One electron on the bare nuclei of C₂H₄ClP (SMILES P/C=C/Cl)

The 8 nuclei of C₂H₄ClP are fixed by this idealized Z-matrix, in bohr and degrees:
P1
C2 P1 3.5
C3 C2 2.5 P1 120
Cl4 C3 3.25 C2 122 P1 180
H5 P1 2.7 C2 99 C3 −55
H6 P1 2.7 C2 98 C3 −155
H7 C2 2.05 P1 120 H5 125
H8 C3 2.05 C2 125 P1 0
One nonrelativistic electron in ℝ³ has H = −½Δ − Σ Zᵢ/rᵢ in atomic units. We enclose the deepest levels of this ion, C₂H₄ClP⁴⁷⁺.

Bounds are rounded outwards (lower ones down, upper ones up). Percentages come from the printed numbers.

Near a nucleus Z, the other 7 attract by Φ + U₁ + U₂ + …, where the multipole Uₗ has the angular mean square (Mₗrˡ)²/(2l+1), so M₁ is the field. Its 1s level should be near e = −Z²/2 − Φ. Distances are shown rounded, but all sums use them unrounded.
P1: Φ = 6/3.5 + 6/5.22 + 17/8.32 + 2×1/2.7 + 1/4.86 + 1/5.59 ≈ 6.033, so e ≈ −118.533. The fields, 0.49 from C2, 0.25 from Cl4, 0.22 from C3, 0.14 from H5 and 3 more, combine to M₁ = 0.970; M₂ = 0.167 and M₃ = 0.063.
Cl4: Φ = 15/8.32 + 6/5.04 + 6/3.25 + 1/8.73 + 1/9.67 + 1/5.34 + 1/4.47 ≈ 5.469, so e ≈ −149.969. The fields, 0.57 from C3, 0.24 from C2, 0.22 from P1, 0.050 from H8 and 3 more, combine to M₁ = 1.10; M₂ = 0.248 and M₃ = 0.063.

Cutting space into disjoint balls and their exterior, with Neumann conditions, lowers every level. For a nucleus alone in a ball of radius d, the slopes of hydrogen's regular s and p solutions at Zd give floors, in units of Z²: Cl (d = 0.9) has its first two levels above −0.501×289 and −0.126×289; P (d = 1) has its first two levels above −0.501×225 and −0.126×225; C (d = 0.7) has no level under −0.522×36; H (d = 0.6) has no level under −2.557. In Cl4's ball the others attract by at most Σ Z/(distance − 0.9) ≈ 15/7.42 + 6/4.14 + 6/2.35 + 1/7.83 + 1/8.77 + 1/4.44 + 1/3.57, which rounds up to 6.8. The exterior's potential is harmonic, so it is lowest on some ball's surface. For each ball, here are that attraction, the floors under its first two levels, and the floor under the potential on its surface.
ball | others | first | second | surface
P1 | 7.8 | −120.6 | −36.2 | −22.8
C2 | 14.2 | −33.0 | – | −22.8
C3 | 14.8 | −33.6 | – | −23.4
Cl4 | 6.8 | −151.6 | −43.3 | −25.7
H8 (the worst H) | 13.9 | −16.5 | – | −15.6
So at most 2 levels lie under ρ = −43.3, set by Cl4's second level, and the ground energy is at least −151.6, against −1152 for the united atom. The balls tried give no ρ a full hartree above the 1s levels of C, so those aren't enclosed.

With that count, Temple's lower bound lies about σ²/(−43.3 − e) under the energy of a trial function with variance σ². A plain 1s has σ² ≈ M₁²/Z² + 9M₂²/2Z⁴ + 45M₃²/Z⁶. The factor 1 + Σ Uₗ(1/(lZ²) + r/((l+1)Z)), over l ≤ L, cancels those multipoles and gains about 9M₁²/4Z⁴ + 15M₂²/2Z⁶ + 525M₃²/8Z⁸.
P1: σ² ≈ 0.970²/225 + 0.167²/11250 + 0.063²/253125 ≈ 0.0042, and with every remainder bounded it is at most 0.0042, costing 0.0042/75.2 = 5.6×10⁻⁵. Polarizing gains 4.2×10⁻⁵ + 1.8×10⁻⁸ + 1.0×10⁻¹⁰, and leaves σ² ≤ 2.8×10⁻⁶, 3.0×10⁻⁸, 1.3×10⁻⁸ for L = 1, 2, 3.
Cl4: σ² ≈ 1.10²/289 + 0.248²/18560 + 0.063²/536390 ≈ 0.0042, and with every remainder bounded it is at most 0.0042, costing 0.0042/107 = 3.9×10⁻⁵. Polarizing gains 3.3×10⁻⁵ + 1.9×10⁻⁸ + 3.7×10⁻¹¹, and leaves σ² ≤ 3.6×10⁻⁶, 1.6×10⁻⁸, 7.6×10⁻⁹ for L = 1, 2, 3.

Lehmann's method treats the 2 functions together: if (H−λ)(H−ρ) is negative on the span of m of them, m levels lie between λ and ρ. Terms between sites are bounded by Cauchy–Schwarz. This and Ritz's upper bounds take 0.2 s of interval arithmetic. The table has each level's enclosure without polarization, its widths before rounding as L grows, and the best enclosure.
level | near | L=0 | widths at L=1, 2, 3 | best | width/Φ
1 | Cl4 | [−149.968897, −149.968857] | 3×10⁻⁸, 1×10⁻¹⁰, 7×10⁻¹¹ | [−149.968889608, −149.968889607] | 2×10⁻⁸%
2 | P1 | [−118.533231, −118.533174] | 4×10⁻⁸, 4×10⁻¹⁰, 2×10⁻¹⁰ | [−118.533216628, −118.533216627] | 2×10⁻⁸%

To more digits P1's e is in [−118.5331748, −118.5331747], so level 2 lies between 4.18×10⁻⁵ and 4.20×10⁻⁵ below it. The balls' −151.6 was 1.1% too low.